Free energy of a sixteen-vertex model on the square lattice

Each edge of the infinite square lattice is empty (0) or carries a bond (1). A vertex has Boltzmann weight 3 with two bonds in line; 2 with two bonds at a right angle; 1 with three bonds; and is otherwise forbidden. Bound κ = lim Z^(1/N), where Z sums these weights on a rectangle of N vertices, with the outgoing edges free. The free energy per vertex is −kT ln κ.

Bounds are rounded outwards (lower ones down, upper ones up). Gaps and percentages come from the printed numbers.

Let λₙ and μₙ be the growth factors of Z per row on an open strip and on a cylinder, with rows of n vertices. Building Z column by column instead uses a matrix S that is symmetric, because the weights are mirror symmetric. Rayleigh's principle for S, with half of a strip as trial vector, gives κ^(n−m) ≥ λₙ/λₘ for even m < n, and tr Sⁿ gives κⁿ ≤ μₙ for even n (Calkin–Wilf).

Each growth factor is the top eigenvalue of a transfer matrix T, in which a row stands for the n edges that lead to the next. Rows equivalent under spatial symmetry form one class. Entry (i, j) sums the weights of all rows of class j that can follow one of class i. Rows that are forbidden, or that nothing can follow, are left out.

With no vertices a row is one free edge, so λ₀ = 2.
Strip of 1, on 0, 1: T = [3 5; 5 5], so λ₁ = 4 + √26 ≈ 9.0990.
Strip of 2, on 00, 01, 11: T = [9 18 13; 9 16 11; 13 22 17] has the characteristic factor x³ − 42x² − 4x + 40, so λ₂ ≈ 42.072.
Cylinder of 2, joined both ways round, on 00, 01, 11: T = [9 6 9; 3 9 4; 9 8 11] has the characteristic factor x³ − 29x² + 148x − 108, so μ₂ ≈ 22.686.
Strip of 3, on 000, 001, 010, 011, 101, 111: T = [27 54 9 42 27 33; 27 36 21 60 9 31; 9 42 0 12 33 24; 21 60 6 36 31 38; 27 18 33 62 3 17; 33 62 24 76 17 56] maps (24, 23, 15, 24, 19, 34) to (4668, 4456, 2913, 4719, 3680, 6629), so 3680/19 ≤ λ₃ ≤ 4719/24. Numerically, λ₃ ≈ 194.91.
Cylinder of 3, on 000, 001, 011, 111: T = [27 27 45 13; 9 30 25 16; 15 25 35 13; 13 48 39 36] maps (46, 33, 36, 58) to (4507, 3232, 3529, 5674), so 5674/58 ≤ μ₃ ≤ 3529/36. Numerically, μ₃ ≈ 97.943.
Strip of 4, on 0000, 0001, 0010, 0011, 0101, 0110, 0111, 1001, 1011, 1111: T = [81 162 54 126 54 45 114 81 126 85; 81 108 90 144 72 57 124 27 102 75; 27 90 45 75 57 18 78 63 103 68; 63 144 75 121 57 60 158 81 111 106; 27 72 57 57 85 18 74 21 81 36; 45 114 36 120 36 9 54 85 136 85; 57 124 78 158 74 27 124 75 142 125; 81 54 126 162 42 85 150 9 54 85; 63 102 103 111 81 68 142 27 97 62; 85 150 136 212 72 85 250 85 124 185] maps (32, 30, 21, 34, 17, 25, 34, 29, 28, 49) to (28831, 26797, 19173, 30517, 15211, 22807, 30979, 26243, 25455, 44135), so 26797/30 ≤ λ₄ ≤ 19173/21. Numerically, λ₄ ≈ 903.20.
Cylinder of 4, on 0000, 0001, 0011, 0101, 0111, 1111: T = [81 108 180 18 108 49; 27 99 90 27 109 32; 45 90 154 12 106 57; 9 54 24 49 64 8; 27 109 106 32 131 43; 49 128 228 16 172 119] maps (36, 24, 31, 11, 28, 49) to (16711, 11055, 14447, 5087, 13001, 22727), so 11055/24 ≤ μ₄ ≤ 14447/31. Numerically, μ₄ ≈ 464.04.

Each eigenvalue lies between a Rayleigh quotient and the largest ratio (Tv)ᵢ/vᵢ of a positive vector (Collatz–Wielandt), and what follows uses those enclosures unrounded, or the exact values. The table skips some odd n, takes the best m, and gives the least gap so far in ln κ over the estimated entropy, Δ ≈ 0.856 per vertex.
n | m | κ ≥ | κ ≤ | gap/Δ | time
1 | 0 | 4.5495 | – | – | <0.01 s
2 | 0 | 4.5865 | 4.7630 | 4.4% | <0.01 s
3 | 2 | 4.6326 | – | 3.2% | <0.01 s
4 | 2 | 4.6333 | 4.6414 | 0.20% | <0.01 s
5 | 4 | 4.6341 | – | 0.18% | <0.01 s
6 | 4 | 4.63418 | 4.63489 | 0.018% | <0.01 s
8 | 6 | 4.634206 | 4.634287 | 0.0020% | <0.01 s
10 | 8 | 4.634206 | 4.634218 | 0.00030% | <0.01 s
12 | 10 | 4.6342067 | 4.6342082 | 3.8×10⁻⁵% | 0.03 s
14 | 12 | 4.63420675 | 4.63420697 | 5.5×10⁻⁶% | 0.1 s
16 | 14 | 4.634206757 | 4.634206788 | 7.8×10⁻⁷% | 0.5 s

Parity matters here: μ₃^(1/3) = 4.610 is below κ. In ln κ, the row n = 4 lies 0.023% of Δ below the best lower bound and 0.18% above the best upper one, whereas the naive λ₄^(1/4) = 5.482 lies 20% above the upper.

Altogether 1.5334650424 ≤ ln κ ≤ 1.5334650491. Averaging each vertex weight independently, like Pauling, gives κ ≈ 4 × 18/16 = 4.5000, whose logarithm lies 3.4% of Δ below the lower bound.